Which excitation classes a density-matrix bound needs: difluorovinylidene (C₂F₂), (10e, 9o)

The model geometry is planar C2v, with these bond lengths in Å: C1–F1, C1–F2 1.30; C1–C2 1.35. Angle: F1–C1–F2 114°. H is the Coulomb Hamiltonian of 10 electrons in the 9 natural orbitals of a ¹A₁ CASSCF/def2-SVP solution, with 10 inner orbitals (6 a₁, 1 a₂, 3 b₂) kept full. This finite model is defined by its integrals in double precision, and its lower bounds say nothing about the continuum.

Orbitals (C2v labels; main atomic weights):
1 (b₁): π(C–F); F 2p 90%, C1 2p 9%
2 (a₁): σ(C–F); F 2p 69%, C1 2p 15%
3 (b₂): σ(C–F); F 2p 70%, C1 2p 26%
4 (a₁): on C2; C2 2s 64%, C2 2p 34%
5 (b₁): π(C1–C2); C2 2p 54%, C1 2p 42%
6 (b₁): π*(C1–C2); C1 2p 48%, C2 2p 46%
7 (b₂): C2 2p
8 (a₁): σ*(C–F); C1 2s 36%, F 2p 24%, C1 2p 21%, non-valence 10%
9 (b₂): σ*(C–F); C1 2p 55%, F 2p 20%, non-valence 15%

The determinant Φ with occupations |222220000⟩ lies at −274.2051 hartree. E is H's lowest singlet eigenvalue, in millihartree (mEh) from there, and −E will be called the correlation energy. If operators are sorted by whether each index is filled or empty in Φ, which classes tighten the lower bound?

Energy bounds are rounded outwards (lower ones down, upper ones up). The gaps and percentages that follow come from the printed numbers.

⟨H⟩ is linear in the one- and two-electron density matrices (the moments), so its minimum under conditions that every state obeys is a lower bound, here certified in interval arithmetic. The minimizing moments are called the optimum. With annihilators a, occupations n = a†a and their total N, ⟨B†B⟩ ≥ 0 for any linear combination B of monomials aa (D), a†a† (Q) or a†a (G). For aaa (T1) or a†aa (T2), the three-electron terms cancel in ⟨B†B + BB†⟩ ≥ 0. The moments are spin-invariant, and obey the sum rules ⟨X(N − 10)⟩ = ⟨XS_z⟩ = 0 for X = 1 or a†a.

Full CI (1,386 ¹A₁ functions) gives a state Ψ with the leading weights |222220000⟩ 0.901, |222202000⟩ 0.037, |222020200⟩ 0.036, |211220011⟩ 0.0073, |202220020⟩ 0.0030, |220220020⟩ 0.0024 and occupations 1.996, 1.980, 1.979, 1.920, 1.919, 0.087, 0.078, 0.023, 0.017. Ψ proves E ≤ −109.1419 and is numerically exact, so a lower bound's gap to that is its own slack. DQG gives E ≥ −119.10 in 0.2 s, a gap of 9.9581 mEh, or 9.1% of the correlation energy.

Write o for an annihilator on the filled orbitals 1, 2, 3, 4 and 5, and v for one on the empty 6, 7, 8 and 9. The column Φ has ⟨B†B⟩, or ⟨B†B + BB†⟩, in Φ for a monomial B on distinct spin orbitals. Moments are uncertified. Barring one class of monomials from the B of DQG gives:
class | monomials | Φ | E ≥ without it | factor on the gap
oo (D) | C(10,2) = 45 | 1 | −122.54 | ×1.35
ov (D) | 10×8 = 80 | 0 | −120.39 | ×1.13
vv (D) | C(8,2) = 28 | 0 | −122.75 | ×1.37
o†o† (Q) | C(10,2) = 45 | 0 | −128.84 | ×1.98
o†v† (Q) | 10×8 = 80 | 0 | −123.82 | ×1.47
v†v† (Q) | C(8,2) = 28 | 1 | −127.86 | ×1.88
o†o (G) | 10×10 = 100 | 0 | −523 | ×41.6
o†v (G) | 10×8 = 80 | 0 | −338 | ×23.0
v†o (G) | 8×10 = 80 | 1 | −259.4 | ×15.1
v†v (G) | 8×8 = 64 | 0 | −582 | ×47.5

Without vv, the optimum violates D, for example on orbitals 5 [π(C1–C2)], 6 [π*(C1–C2)] and 8 [σ*(C–F)]. Take B₁ = a₅↓a₅↑, B₂ = a₆↓a₆↑ and B₃ = a₈↓a₈↑.
rounded mean of | Ψ | optimum
B₁†B₁ = n₅↑n₅↓ | 0.958 | 0.952
B₂†B₂ = n₆↑n₆↓ | 0.041 | 0.040
B₃†B₃ = n₈↑n₈↓ | 0.006 | 0.007
B₁†B₂ = a†₅↑a†₅↓a₆↓a₆↑ | −0.194 | −0.200
B₁†B₃ = a†₅↑a†₅↓a₈↓a₈↑ | −0.005 | −0.038
B₂†B₃ = a†₆↑a†₆↓a₈↓a₈↑ | 0.001 | −0.005
For B = B₁ + 4B₂ + 3B₃, the last column gives ⟨B†B⟩ = 0.952 + 16×0.040 + 9×0.007 − 8×0.200 − 6×0.038 − 24×0.005 = −0.293, against 0.110 in Ψ.

Without o†o†, the optimum violates Q, for example on orbitals 4 [on C2], 5 [π(C1–C2)], 6 [π*(C1–C2)] and 7 [C2 2p]. Take B₁ = a†₇↑a†₇↓, B₂ = a†₄↑a†₄↓ and B₃ = a†₅↑a†₆↓.
rounded mean of | Ψ | optimum
B₁†B₁ = (1−n₇↑)(1−n₇↓) = 1 − n₇↑ − n₇↓ + n₇↑n₇↓ | 0.960 | 0.946
B₂†B₂ = (1−n₄↑)(1−n₄↓) = 1 − n₄↑ − n₄↓ + n₄↑n₄↓ | 0.040 | 0.041
B₃†B₃ = (1−n₅↑)(1−n₆↓) = 1 − n₅↑ − n₆↓ + n₅↑n₆↓ | 0.001 | 0.004
B₁†B₂ = a₇↓a₇↑a†₄↑a†₄↓ = a†₄↑a†₄↓a₇↓a₇↑ | −0.192 | −0.205
B₁†B₃ = a₇↓a₇↑a†₅↑a†₆↓ = a†₅↑a†₆↓a₇↓a₇↑ | 0.000 | 0.003
B₂†B₃ = a₄↓a₄↑a†₅↑a†₆↓ = a†₅↑a†₆↓a₄↓a₄↑ | 0.000 | −0.018
For B = B₁ + 4B₂ + 3B₃, the last column gives ⟨B†B⟩ = 0.946 + 16×0.041 + 9×0.004 − 8×0.205 + 6×0.003 − 24×0.018 = −0.416, against 0.073 in Ψ.

Without v†v, the optimum violates G, for example on orbitals 5 [π(C1–C2)], 6 [π*(C1–C2)] and 7 [C2 2p]. Take B₁ = a†₆↑a₇↓ and B₂ = a†₅↑a₇↓.
rounded mean of | Ψ | optimum
B₁†B₁ = (1−n₆↑)n₇↓ = n₇↓ − n₆↑n₇↓ | 0.037 | 0.203
B₂†B₂ = (1−n₅↑)n₇↓ = n₇↓ − n₅↑n₇↓ | 0.002 | 0.097
B₁†B₂ = −n₇↓a†₅↑a₆↑ | 0.000 | 0.315
In the last column the cross term's size exceeds the Cauchy–Schwarz limit √(0.203×0.097) = 0.140. For B = B₁ − B₂, ⟨B†B⟩ = 0.203 + 0.097 − 2×0.315 = −0.330, against 0.039 in Ψ.

Now add one three-index class to DQG. An eigenvalue is the least value of a condition's mean square over B with coefficients of norm 1, here at the DQG optimum (– if above −10⁻⁵).
class | monomials | Φ | eigenvalue | E ≥ | gap closed
ooo (T1) | C(10,3) = 120 | 1 | – | −119.10 | 0%
oov (T1) | C(10,2)×8 = 360 | 0 | −0.0079 | −116.78 | 23%
ovv (T1) | 10×C(8,2) = 280 | 0 | −0.0097 | −116.76 | 23%
vvv (T1) | C(8,3) = 56 | 1 | – | −119.10 | 0%
o†oo (T2) | 10×C(10,2) = 450 | 0 | −0.0011 | −119.08 | 0.2%
o†ov (T2) | 10×10×8 = 800 | 0 | −0.0079 | −116.88 | 22%
o†vv (T2) | 10×C(8,2) = 280 | 1 | – | −119.10 | 0%
v†oo (T2) | 8×C(10,2) = 360 | 1 | – | −119.10 | 0%
v†ov (T2) | 8×10×8 = 640 | 0 | −0.010 | −116.95 | 22%
v†vv (T2) | 8×C(8,2) = 224 | 0 | −0.0013 | −119.01 | 0.9%

Within ovv, the DQG optimum violates T1, for example on orbitals 5 [π(C1–C2)], 6 [π*(C1–C2)] and 7 [C2 2p]. Take B₁ = a₇↓a₇↑a₅↑ and B₂ = a₆↓a₆↑a₅↑ (braces are anticommutators).
rounded mean of | Ψ | DQG
{B₁†, B₁} = n₅↑n₇↑n₇↓ + (1−n₅↑)(1−n₇↑)(1−n₇↓) = 1 − n₅↑ − n₇↑ − n₇↓ + n₅↑n₇↑ + n₅↑n₇↓ + n₇↑n₇↓ | 0.075 | 0.058
{B₂†, B₂} = n₅↑n₆↑n₆↓ + (1−n₅↑)(1−n₆↑)(1−n₆↓) | 0.002 | 0.001
{B₁†, B₂} = [n₅↑ + (1−n₅↑)]a†₇↑a†₇↓a₆↓a₆↑ = a†₇↑a†₇↓a₆↓a₆↑ | 0.009 | 0.025
In the last column the cross term's size exceeds the Cauchy–Schwarz limit √(0.058×0.001) = 0.008. For B = B₁ − 2B₂, ⟨B†B + BB†⟩ = 0.058 + 4×0.001 − 4×0.025 = −0.038, against 0.047 in Ψ. Alone, this 2×2 block gives E ≥ −118.64, closing 4.6% of the gap.

Two classes in the same B also bring their cross terms. The best six of the 21 pairs within T1 or T2:
pair | their separate shares | E ≥ | gap closed
oov with ovv | 23% and 23% | −114.34 | 48%
o†ov with v†vv | 22% and 0.9% | −114.42 | 47%
o†ov with v†ov | 22% and 22% | −114.74 | 44%
ooo with ovv | 0% and 23% | −114.87 | 42%
o†oo with v†ov | 0.2% and 22% | −114.92 | 42%
o†ov with v†oo | 22% and 0% | −115.11 | 40%

Across oov and ovv, the DQG optimum violates T1, for example on orbitals 4 [on C2], 5 [π(C1–C2)], 6 [π*(C1–C2)] and 7 [C2 2p]. Take B₁ = a₇↑a₆↓a₄↑ and B₂ = a₇↑a₅↓a₄↑.
rounded mean of | Ψ | DQG
{B₁†, B₁} = n₄↑n₆↓n₇↑ + (1−n₄↑)(1−n₆↓)(1−n₇↑) = 1 − n₄↑ − n₆↓ − n₇↑ + n₄↑n₆↓ + n₄↑n₇↑ + n₆↓n₇↑ | 0.0002 | 0.0033
{B₂†, B₂} = n₄↑n₅↓n₇↑ + (1−n₄↑)(1−n₅↓)(1−n₇↑) | 0.0005 | 0.0001
{B₁†, B₂} = [n₄↑n₇↑ − (1−n₄↑)(1−n₇↑)]a†₆↓a₅↓ = −(1 − n₄↑ − n₇↑)a†₆↓a₅↓ | 0.0000 | −0.0023
In the last column the cross term's size exceeds the Cauchy–Schwarz limit √(0.0033×0.0001) = 0.0006. For B = B₁ + 2B₂, ⟨B†B + BB†⟩ = 0.0033 + 4×0.0001 − 4×0.0023 = −0.0055, against 0.0022 in Ψ. Alone, this 2×2 block gives E ≥ −119.07, closing 0.3% of the gap.

Across o†ov and v†vv, the DQG optimum violates T2, for example on orbitals 5 [π(C1–C2)], 7 [C2 2p] and 9 [σ*(C–F)]. Take B₁ = a†₇↓a₉↑a₇↑ and B₂ = a†₅↓a₇↑a₅↑.
rounded mean of | Ψ | DQG
{B₁†, B₁} = n₇↑(1−n₇↓)n₉↑ + (1−n₇↑)n₇↓(1−n₉↑) = n₇↓ − n₇↑n₇↓ + n₇↑n₉↑ − n₇↓n₉↑ | 0.0004 | 0.0009
{B₂†, B₂} = n₅↑(1−n₅↓)n₇↑ + (1−n₅↑)n₅↓(1−n₇↑) | 0.0008 | 0.0002
{B₁†, B₂} = −[n₇↑ + (1−n₇↑)]a†₅↓a†₉↑a₇↓a₅↑ = −a†₅↓a†₉↑a₇↓a₅↑ | −0.0001 | −0.0018
In the last column the cross term's size exceeds the Cauchy–Schwarz limit √(0.0009×0.0002) = 0.0004. For B = B₁ + B₂, ⟨B†B + BB†⟩ = 0.0009 + 0.0002 − 2×0.0018 = −0.0025, against 0.0010 in Ψ. Alone, this 2×2 block gives E ≥ −119.07, closing 0.3% of the gap.

From the best pair, classes are added according to the eigenvalue that they expose at the last optimum.
added | eigenvalue | spin-adapted operators | E ≥ | gap over −E | DQG gap closed | seconds
oov, ovv | −0.010 | 250 | −114.34 | 4.8% | 48% | 0.3
ooo | −0.0048 | 300 | −112.35 | 2.9% | 68% | 0.4
vvv | −0.00056 | 324 | −112.01 | 2.6% | 71% | 0.4
o†ov | −0.00052 | 624 | −111.92 | 2.5% | 72% | 0.6
v†oo, v†vv | −0.0053 | 852 | −110.726 | 1.5% | 84% | 1
v†ov | −0.00041 | 1092 | −110.350 | 1.1% | 88% | 1.7
o†oo | −0.00025 | 1267 | −109.869 | 0.67% | 93% | 2.7
o†vv | −0.00024 | 1377 | −109.3411 | 0.18% | 98% | 3.3

With 18% of the operators, oov and ovv bring 49% of what all of T1 and T2 bring.